Density-matrix bounds for mercaptophosphaethyne (HSCP) as P–C–S bends, (4e, 4o)

The model geometry is planar Cs, with these bond lengths in Å: C–P 1.55; C–S 1.68; S–H 1.33. Angles: P–C–S 180°, H–S–C 100°. From there the angle P–C–S is set to θ = 90°, 105°, 120°, 135°, 150°, 165° and 180°, the two arms turning rigidly in the molecular plane, so that the dihedral H–S–C–P is 180°. At each point H is the Coulomb Hamiltonian of 4 electrons in the 4 natural orbitals of a ¹A′ CASSCF/def2-SVP solution, with 17 inner orbitals (14 a′, 3 a″) kept full. This finite model is defined by its integrals in double precision, and its lower bounds say nothing about the continuum.

Orbitals at 165° (Cs labels; main atomic weights):
1 (a″): π(C–P); P 3p 54%, C 2p 45%
2 (a′): in-plane π(C–P); C 2p 51%, P 3p 45%
3 (a′): in-plane π*(C–P); P 3p 54%, C 2p 43%
4 (a″): π*(C–P); C 2p 50%, P 3p 45%

E(θ) is H's lowest singlet eigenvalue, in millihartree (mEh) from −776.390 hartree. The correlation energy will mean its depth below the restricted Hartree–Fock solution of H that is reached from Φ, the closed-shell determinant of these orbitals with most weight in that state. How do the lower bounds hold up along this path, and do MP2 or coupled cluster fall below them?

Energy bounds are rounded outwards (lower ones down, upper ones up), and MP2, CCSD and CCSD(T) energies towards E. The bounds' gaps, and the percentages that follow, come from the printed numbers.

⟨H⟩ is linear in the one- and two-electron density matrices (the moments), so its minimum under conditions that every state obeys is a lower bound, here certified in interval arithmetic. The minimizing moments are called the optimum. With annihilators a, occupations n = a†a and their total N, ⟨B†B⟩ ≥ 0 for any linear combination B of monomials aa (D), a†a† (Q) or a†a (G). For aaa (T1) or a†aa (T2), the three-electron terms cancel in ⟨B†B + BB†⟩ ≥ 0. The moments are spin-invariant, and obey the sum rules ⟨X(N − 4)⟩ = ⟨XS_z⟩ = 0 for X = 1 or a†a.

Full CI gives the trial state Ψ (¹A′), which is numerically exact, so the gaps below are the lower bounds' own slack.
θ | natural occupations | weight of Φ | correlation energy | E ≤
90° | 1.91 1.89 0.10 0.09 | 0.91 | 63.6 | 63.575
105° | 1.91 1.87 0.13 0.09 | 0.89 | 73.6 | 7.471
120° | 1.91 1.88 0.12 0.09 | 0.90 | 75.0 | −28.646
135° | 1.92 1.89 0.11 0.08 | 0.91 | 73.0 | −50.552
150° | 1.92 1.91 0.09 0.08 | 0.92 | 70.3 | −62.924
165° | 1.92 1.91 0.09 0.08 | 0.92 | 67.9 | −68.584
180° | 1.92 1.92 0.08 0.08 | 0.92 | 67.2 | −69.406

Lower bounds, with each gap as a share of the correlation energy:
θ | DQ | DQG | DQG+T1 | DQG+T1+T2
90° | −121.9 (292%) | 59.23 (6.8%) | 62.235 (2.1%) | 63.177 (0.63%)
105° | −192.3 (271%) | 3.00 (6.1%) | 5.885 (2.2%) | 6.871 (0.82%)
120° | −225.9 (263%) | −32.55 (5.2%) | −30.314 (2.2%) | −29.346 (0.93%)
135° | −242.5 (263%) | −53.90 (4.6%) | −52.258 (2.3%) | −51.305 (1.0%)
150° | −249.9 (266%) | −65.87 (4.2%) | −64.656 (2.5%) | −63.702 (1.1%)
165° | −252.6 (271%) | −71.31 (4.0%) | −70.357 (2.6%) | −69.370 (1.2%)
180° | −253.2 (274%) | −72.08 (4.0%) | −71.211 (2.7%) | −70.197 (1.2%)
mean seconds | 0.01 | 0.02 | 0.03 | 0.06

Next is the DQG optimum, uncertified. An eigenvalue is the least value of a condition's mean square over B with coefficients of norm 1 (– if above −10⁻⁵).
θ | DQG gap | largest difference from Ψ's occupations | T1 eigenvalue | T2 eigenvalue | gap closed by T1
90° | 4.345 | 0.014 | −0.015 | −0.022 | 69%
105° | 4.471 | 0.014 | −0.015 | −0.021 | 65%
120° | 3.904 | 0.013 | −0.012 | −0.017 | 57%
135° | 3.348 | 0.011 | −0.0080 | −0.012 | 49%
150° | 2.946 | 0.0094 | −0.0045 | −0.0074 | 41%
165° | 2.726 | 0.0084 | −0.0028 | −0.0050 | 35%
180° | 2.674 | 0.0082 | −0.0025 | −0.0045 | 32%

At 90°, Ψ has the leading weights |2200⟩ 0.908, |1111⟩ 0.030, |2020⟩ 0.030 (digits are occupations of that point's natural orbitals, in order). The DQG optimum violates T1, for example on orbitals 2 [mixed], 3 [in-plane π*(C–P)] and 4 [π*(C–P)]. Take B₁ = a₄↓a₃↑a₂↑ and B₂ = a₄↑a₃↑a₂↓ (braces are anticommutators).
rounded mean of | Ψ | DQG
{B₁†, B₁} = n₂↑n₃↑n₄↓ + (1−n₂↑)(1−n₃↑)(1−n₄↓) = 1 − n₂↑ − n₃↑ − n₄↓ + n₂↑n₃↑ + n₂↑n₄↓ + n₃↑n₄↓ | 0.006 | 0.002
{B₂†, B₂} = n₂↓n₃↑n₄↑ + (1−n₂↓)(1−n₃↑)(1−n₄↑) | 0.005 | −0.001
{B₁†, B₂} = [n₃↑ + (1−n₃↑)]a†₂↑a†₄↓a₄↑a₂↓ = a†₂↑a†₄↓a₄↑a₂↓ | 0.005 | 0.008
The last column's −0.001 for B₂ is already impossible, and the cross term makes it worse. For B = B₁ − B₂, ⟨B†B + BB†⟩ = 0.002 − 0.001 − 2×0.008 = −0.015, against 0.001 in Ψ. Alone, this 2×2 block gives E ≥ 60.05, closing 19% of the gap.

At 105°, where the DQG gap is largest in mEh, Ψ has the leading weights |2200⟩ 0.895, |2020⟩ 0.042, |1111⟩ 0.032. The DQG optimum violates T1, for example on orbitals 2 [in-plane π(C–P)], 3 [in-plane π*(C–P)] and 4 [π*(C–P)]. Take B₁ = a₄↓a₃↑a₂↑ and B₂ = a₄↑a₃↑a₂↓.
rounded mean of | Ψ | DQG
{B₁†, B₁} = n₂↑n₃↑n₄↓ + (1−n₂↑)(1−n₃↑)(1−n₄↓) = 1 − n₂↑ − n₃↑ − n₄↓ + n₂↑n₃↑ + n₂↑n₄↓ + n₃↑n₄↓ | 0.007 | 0.004
{B₂†, B₂} = n₂↓n₃↑n₄↑ + (1−n₂↓)(1−n₃↑)(1−n₄↑) | 0.004 | −0.001
{B₁†, B₂} = [n₃↑ + (1−n₃↑)]a†₂↑a†₄↓a₄↑a₂↓ = a†₂↑a†₄↓a₄↑a₂↓ | 0.005 | 0.009
The last column's −0.001 for B₂ is already impossible, and the cross term makes it worse. For B = B₁ − B₂, ⟨B†B + BB†⟩ = 0.004 − 0.001 − 2×0.009 = −0.015, against 0.001 in Ψ. Alone, this 2×2 block gives E ≥ 3.68, closing 15% of the gap.

At 165°, Ψ has the leading weights |2200⟩ 0.921, |1111⟩ 0.027, |2020⟩ 0.026. The DQG optimum violates T1, for example on orbitals 1 [π(C–P)], 2 [in-plane π(C–P)] and 3 [in-plane π*(C–P)]. Take B₁ = a₃↓a₂↑a₁↑ and B₂ = a₃↑a₂↑a₁↓.
rounded mean of | Ψ | DQG
{B₁†, B₁} = n₁↑n₂↑n₃↓ + (1−n₁↑)(1−n₂↑)(1−n₃↓) = 1 − n₁↑ − n₂↑ − n₃↓ + n₁↑n₂↑ + n₁↑n₃↓ + n₂↑n₃↓ | 0.0062 | 0.0052
{B₂†, B₂} = n₁↓n₂↑n₃↑ + (1−n₁↓)(1−n₂↑)(1−n₃↑) | 0.0030 | 0.0036
{B₁†, B₂} = [n₂↑ + (1−n₂↑)]a†₁↑a†₃↓a₃↑a₁↓ = a†₁↑a†₃↓a₃↑a₁↓ | 0.0043 | 0.0061
In the last column the cross term's size exceeds the Cauchy–Schwarz limit √(0.0052×0.0036) = 0.0043. For B = B₁ − B₂, ⟨B†B + BB†⟩ = 0.0052 + 0.0036 − 2×0.0061 = −0.0034, against 0.0006 in Ψ. Alone, this 2×2 block gives E ≥ −71.26, closing 1.8% of the gap.

MP2, CCSD (iterated from the CISD amplitudes) and CCSD(T) are floating-point values for the same H, on the restricted Hartree–Fock solution that Φ relaxes to.
θ | HOMO–LUMO gap (hartree) | MP2 | CCSD | CCSD(T)
90° | 0.49 | 87.4 | 66.3 | 64.74
105° | 0.46 | 31.6 | 10.0 | 8.58
120° | 0.47 | −8.2 | −26.84 | −27.61
135° | 0.49 | −33.3 | −49.18 | −49.56
150° | 0.51 | −47.9 | −61.76 | −61.98
165° | 0.53 | −55.0 | −67.49 | −67.66
180° | 0.53 | −56.3 | −68.31 | −68.47
All the values shown lie above the upper bounds, and so above E.

One point's lower bound and another's upper bound enclose E(90°) − E(180°), which the trial energies put at 132.981.
conditions | at least | at most | width over that
DQG | 59.23 − (−69.406) = 128.636 | 63.575 − (−72.08) = 135.655 | 5.3%
DQG+T1 | 62.235 − (−69.406) = 131.641 | 63.575 − (−71.211) = 134.786 | 2.4%
DQG+T1+T2 | 63.177 − (−69.406) = 132.583 | 63.575 − (−70.197) = 133.772 | 0.89%
DQG+T1+T2 proves that 180° is the lowest of these points in this orbital space, whereas DQG+T1 cannot rule out 165°.